Uncertainty principles compared for an inverse-square-plus-linear potential in two dimensions

(a) A particle in two dimensions has H = −∇² + V with V = 4r + 3/r² (ħ²/2m = 1). E₀ is its lowest energy with angular momentum ℓ = 1. Find which inequalities for the kinetic energy T bound E₀, and how well.
(b) As in (a), with V = 4r + 5/r² and ℓ = 2.
(c) As in (a), with V = 4r + 7/r² and ℓ = 3.

Bounds are rounded outwards (lower ones down, upper ones up). Gaps and percentages come from the rounded numbers as printed.

(a) Writing ψ = re^(iθ)f(r) makes f a radial function in 4 dimensions, with ∇²f = f″ + 3f′/r and weight r³.

The radial field r^q has divergence (q + 3)r^(q − 1), so Cauchy–Schwarz gives 4T⟨r^(2q)⟩ ≥ (q + 3)²⟨r^(q − 1)⟩². The power means ⟨r^k⟩^(1/k) grow with k.

Hardy, q = −1. T ≥ ⟨1/r²⟩, so H ≥ U = 4r + 4/r², and
  r²(U − 151/20) = 4r³ − 151r²/20 + 4 = (r − 5/4)²(4r + 11/5) + (1/4)(r − 3/2)² ≥ 0
gives E₀ ≥ 151/20 = 7.55.

Coulomb, q = 0. With s = 1/⟨1/r⟩, T ≥ 9/(4s²), while ⟨r⟩ ≥ s and ⟨1/r²⟩ ≥ 1/s². So ⟨H⟩ ≥ F = 4s + 21/(4s²), and
  s²(F − 33/4) = 4s³ − 33s²/4 + 21/4 = (s − 11/8)²(4s + 11/4) + 13/256 ≥ 0
gives E₀ ≥ 33/4 = 8.25.

Intermediate, q = 1/2. With s = ⟨r⟩, ⟨1/√r⟩² ≥ 1/s and T ≥ 49/(16s²), while ⟨r⟩ = s and ⟨1/r²⟩ ≥ 1/s². So ⟨H⟩ ≥ F = 4s + 97/(16s²), and
  s²(F − 26/3) = 4s³ − 26s²/3 + 97/16 = 4s(s − 17/12)² + (8/3)(s − 289/192)² + 287/13824 ≥ 0
gives E₀ ≥ 26/3 > 8.666.

Heisenberg, q = 1. With s = √⟨r²⟩, T ≥ 4/s². But ⟨r⟩ ≤ s points the wrong way for 4r, so the minimum of 4s + 7/s², about 9.110, is not shown to be a bound.

Upper bound. The mean energy of any trial state is at least E₀. The state f = r e^(−a²r²/2) has ⟨rⁿ⁺²⟩/⟨rⁿ⟩ = (n + 6)/(2a²) and ⟨r⟩ = 15√π/(16a), and kinetic energy 3a²/2. So ⟨H⟩ = 3a²/2 + 15√π/(4a) + 3a²/2, which has a minimum near a = 1.03, and a = 17/16 gives E₀ ≤ 867/512 + 60√π/17 + 867/512 < 9.643.

So 8.666 ≤ E₀ ≤ 9.643, a gap of 36% of the height above the bottom of the well (2.75). Numerically (uncertified) E₀ ≈ 9.6195. On the same scale the lower bounds 7.550, 8.250 and 8.666 miss it by 75%, 50% and 35%, and the upper by 0.85%.

(b) Writing ψ = r²e^(2iθ)f(r) makes f a radial function in 6 dimensions, with ∇²f = f″ + 5f′/r and weight r⁵.

The radial field r^q has divergence (q + 5)r^(q − 1), so Cauchy–Schwarz gives 4T⟨r^(2q)⟩ ≥ (q + 5)²⟨r^(q − 1)⟩².

Hardy, q = −1. T ≥ 4⟨1/r²⟩, so H ≥ U = 4r + 9/r², and
  r²(U − 99/10) = 4r³ − 99r²/10 + 9 = (r − 33/20)²(4r + 33/10) + 63/4000 ≥ 0
gives E₀ ≥ 99/10 = 9.9.

Coulomb, q = 0. With s = 1/⟨1/r⟩, T ≥ 25/(4s²), while ⟨r⟩ ≥ s and ⟨1/r²⟩ ≥ 1/s². So ⟨H⟩ ≥ F = 4s + 45/(4s²), and
  s²(F − 32/3) = 4s³ − 32s²/3 + 45/4 = (s − 9/5)²(4s + 8/15) + (16/5)(s − 69/40)² ≥ 0
gives E₀ ≥ 32/3 > 10.666.

Intermediate, q = 1/2. With s = ⟨r⟩, ⟨1/√r⟩² ≥ 1/s and T ≥ 121/(16s²), while ⟨r⟩ = s and ⟨1/r²⟩ ≥ 1/s². So ⟨H⟩ ≥ F = 4s + 201/(16s²), and
  s²(F − 177/16) = 4s³ − 177s²/16 + 201/16 = 4s(s − 15/8)² + (63/16)(s − 25/14)² + 3/448 ≥ 0
gives E₀ ≥ 177/16 > 11.062.

Heisenberg, q = 1. With s = √⟨r²⟩, T ≥ 9/s². But ⟨r⟩ ≤ s points the wrong way for 4r, so the minimum of 4s + 14/s², about 11.48, is not shown to be a bound.

Upper bound. The state f = r e^(−a²r²/2) has ⟨rⁿ⁺²⟩/⟨rⁿ⟩ = (n + 8)/(2a²) and ⟨r⟩ = 35√π/(32a), and kinetic energy 7a²/3. So ⟨H⟩ = 7a²/3 + 35√π/(8a) + 5a²/3, which has a minimum near a = 0.990, and a = 1 gives E₀ ≤ 7/3 + 35√π/8 + 5/3 = 4 + 35√π/8 < 11.755.

So 11.062 ≤ E₀ ≤ 11.755, a gap of 19% of the height above the bottom of the well (3.59). Numerically (uncertified) E₀ ≈ 11.7378. On the same scale the lower bounds 9.900, 10.666 and 11.062 miss it by 51%, 30% and 19%, and the upper by 0.48%.

(c) Writing ψ = r³e^(3iθ)f(r) makes f a radial function in 8 dimensions, with ∇²f = f″ + 7f′/r and weight r⁷.

The radial field r^q has divergence (q + 7)r^(q − 1), so Cauchy–Schwarz gives 4T⟨r^(2q)⟩ ≥ (q + 7)²⟨r^(q − 1)⟩².

Hardy, q = −1. T ≥ 9⟨1/r²⟩, so H ≥ U = 4r + 16/r², and
  r²(U − 12) = 4r³ − 12r² + 16 = (r − 2)²(4r + 4) ≥ 0
gives E₀ ≥ 12.

Coulomb, q = 0. With s = 1/⟨1/r⟩, T ≥ 49/(4s²), while ⟨r⟩ ≥ s and ⟨1/r²⟩ ≥ 1/s². So ⟨H⟩ ≥ F = 4s + 77/(4s²), and
  s²(F − 51/4) = 4s³ − 51s²/4 + 77/4 = (s − 17/8)²(4s + 17/4) + 15/256 ≥ 0
gives E₀ ≥ 51/4 = 12.75.

Intermediate, q = 1/2. With s = ⟨r⟩, ⟨1/√r⟩² ≥ 1/s and T ≥ 225/(16s²), while ⟨r⟩ = s and ⟨1/r²⟩ ≥ 1/s². So ⟨H⟩ ≥ F = 4s + 337/(16s²), and
  s²(F − 105/8) = 4s³ − 105s²/8 + 337/16 = 4s(s − 9/4)² + (39/8)(s − 27/13)² + 7/208 ≥ 0
gives E₀ ≥ 105/8 > 13.12.

Heisenberg, q = 1. With s = √⟨r²⟩, T ≥ 16/s². But ⟨r⟩ ≤ s points the wrong way for 4r, so the minimum of 4s + 23/s², about 13.54, is not shown to be a bound.

Upper bound. The state f = r e^(−a²r²/2) has ⟨rⁿ⁺²⟩/⟨rⁿ⟩ = (n + 10)/(2a²) and ⟨r⟩ = 315√π/(256a), and kinetic energy 13a²/4. So ⟨H⟩ = 13a²/4 + 315√π/(64a) + 7a²/4, which has a minimum near a = 0.956, and a = 15/16 gives E₀ ≤ 2925/1024 + 21√π/4 + 1575/1024 < 13.70.

So 13.12 ≤ E₀ ≤ 13.70, a gap of 13% of the height above the bottom of the well (4.57). Numerically (uncertified) E₀ ≈ 13.680. On the same scale the lower bounds 12.00, 12.75 and 13.12 miss it by 37%, 20% and 12%, and the upper by 0.44%.